The third electron miniband of a CdTe/CdMgTe superlattice with seven layers in 16.2 nm

At zero in-plane momentum, an electron's envelope u(z) has H = −(d/dz) p (d/dz) + V, with p = (38.1/m) meV nm² for a relative mass m. These model layers repeat without end:

layer | material | d (nm) | V (meV) | m
1 | Cd0.7Mg0.3Te | 1.5 | 360 | 0.12
2 | CdTe | 4 | 0 | 0.1
3 | Cd0.7Mg0.3Te | 1.2 | 360 | 0.12
4 | CdTe | 4 | 0 | 0.1
5 | Cd0.9Mg0.1Te | 1.5 | 120 | 0.11
6 | Cd0.7Mg0.3Te | 1 | 360 | 0.12
7 | CdTe | 3 | 0 | 0.1

Enclose miniband 3 for all Bloch vectors, in meV.

All bounds are rounded outwards (lower ones down, upper ones up). Widths, gaps and percentages come from the printed bounds.

A free (Neumann) cut lets u jump, so it can only lower the levels. A hard (Dirichlet) one forces u = 0, and can only raise them. Neither leaves any dependence on the Bloch vector. Cutting all seven interfaces leaves boxes with levels V + p(jπ/d)², from j = 0 if free and j = 1 if hard. Here p ≈ 317.50, 381.00, 317.50, 381.00, 346.36, 317.50, 381.00 and pπ²/d² ≈ 1392.7, 235.02, 2176.1, 235.02, 1519.3, 3133.6, 417.81. Rounded outwards, the free levels start 0, 0, 0, 120 and the hard ones 236, 236, 418, 941.

Cutting through the middles of layers 1, 3 and 6 leaves three wells.

between layers | lowest free levels ≥ | lowest hard levels ≤
1 and 3 | 65.7, 282.6 | 130.1, 523.2
3 and 6 | 59.5, 224.1 | 97.3, 374.9
6 and 1 | 84.0, 391.1 | 204.6, 824.9

Sorted, these put miniband 3 in [84.0, 204.6] and miniband 4 above 224.1, which proves a gap between them.

Each level is certified by a count. A layer's solution with end values u and w gives ⟨H − E⟩ = a(u² + w²) − 2buw, where q = √(|E − V|/p), a = pq cot qd and b = pq/sin qd (hyperbolic if E < V). Adding these forms gives an exact Schur complement, a cyclic matrix in which neighbouring interfaces couple by −b (the last by +b if u is antiperiodic). So the levels below E number Σ ⌊qd/π⌋, over layers with E > V, plus that matrix's negative pivots (Wittrick–Williams).

By Floquet theory the bottom of miniband 3 is the third periodic level. At E = 131, with p and q unrounded in the later columns:

layer | E − V | q | qd | a | b
1 | −229 | 0.8493 | 1.274 | 315.43 | 163.67
2 | 131 | 0.5864 | 2.345 | −218.67 | 312.62
3 | −229 | 0.8493 | 1.019 | 350.41 | 223.78
4 | 131 | 0.5864 | 2.345 | −218.67 | 312.62
5 | 11 | 0.1782 | 0.267 | 225.38 | 233.68
6 | −229 | 0.8493 | 0.849 | 390.40 | 282.32
7 | 131 | 0.5864 | 1.759 | −42.58 | 227.43

From the interface before layer 1, the diagonal is 272.85, 96.76, 131.74, 131.74, 6.71, 615.78, 347.82 and the corner entry −227.43. These rounded entries have pivots 273, −1.4, 69053, 131, −739, 690, 0.35, of the same signs as the exact ones, so the count is 0 + 2 = 2 and the bottom is above 131.

The top of miniband 3 is the third antiperiodic level. At E = 144.5:

layer | E − V | q | qd | a | b
1 | −215.5 | 0.8239 | 1.236 | 309.83 | 166.05
2 | 144.5 | 0.6158 | 2.463 | −291.22 | 373.98
3 | −215.5 | 0.8239 | 0.989 | 345.64 | 225.94
4 | 144.5 | 0.6158 | 2.463 | −291.22 | 373.98
5 | 24.5 | 0.2660 | 0.399 | 218.53 | 237.15
6 | −215.5 | 0.8239 | 0.824 | 386.28 | 284.24
7 | 144.5 | 0.6158 | 1.848 | −66.64 | 243.92

From the interface before layer 1, the diagonal is 243.19, 18.61, 54.42, 54.42, −72.69, 604.81, 319.64 and the corner entry 243.92. These rounded entries have pivots 243, −94.8, 1530, 21.1, −6714, 613, −0.81, of the same signs as the exact ones, so the count is 0 + 3 = 3 and the top is below 144.5.

Bisecting on the same count gives the levels for each choice of cut:

cut at | bottom ≥ | top ≤ | excess over the last row's width | time
every interface | 0 | 418 | 3024% | –
every barrier | 84.0 | 204.6 | 801% | 0.5 s
middle of layer 1 only | 113.5 | 153.1 | 196% | 0.1 s on average
middle of layer 2 only | 106 | 261 | 1058% | –
middle of layer 3 only | 130.93 | 145.24 | 7.0% | –
middle of layer 4 only | 111 | 245 | 901% | –
middle of layer 5 only | 125.0 | 144.6 | 46% | –
middle of layer 6 only | 113.8 | 172.2 | 336% | –
middle of layer 7 only | 128 | 263 | 909% | –
no cut | 131.04 | 144.42 | – | 87 ms

The free cut in layer 1 loses about 18 at the bottom. Adding γu² just after it and subtracting γu² just before it changes nothing in the uncut crystal, but makes the bound 127.16 at γ = −200, 131.04 at γ = −390 and 122.85 at γ = −780 meV nm. These γ are chosen from the uncut crystal's edge state, as about half, once and twice its p(du/dz)/u ≈ −391 there.

With no cut, the bottom is also at most 131.05 and the top at least 144.41, so the width lies in [13.36, 13.38]. Miniband 2 ends in [100.98, 100.99], so the gap below lies in [30.05, 30.07]. Miniband 4 starts in [265.33, 265.34], so the gap above lies in [120.91, 120.93].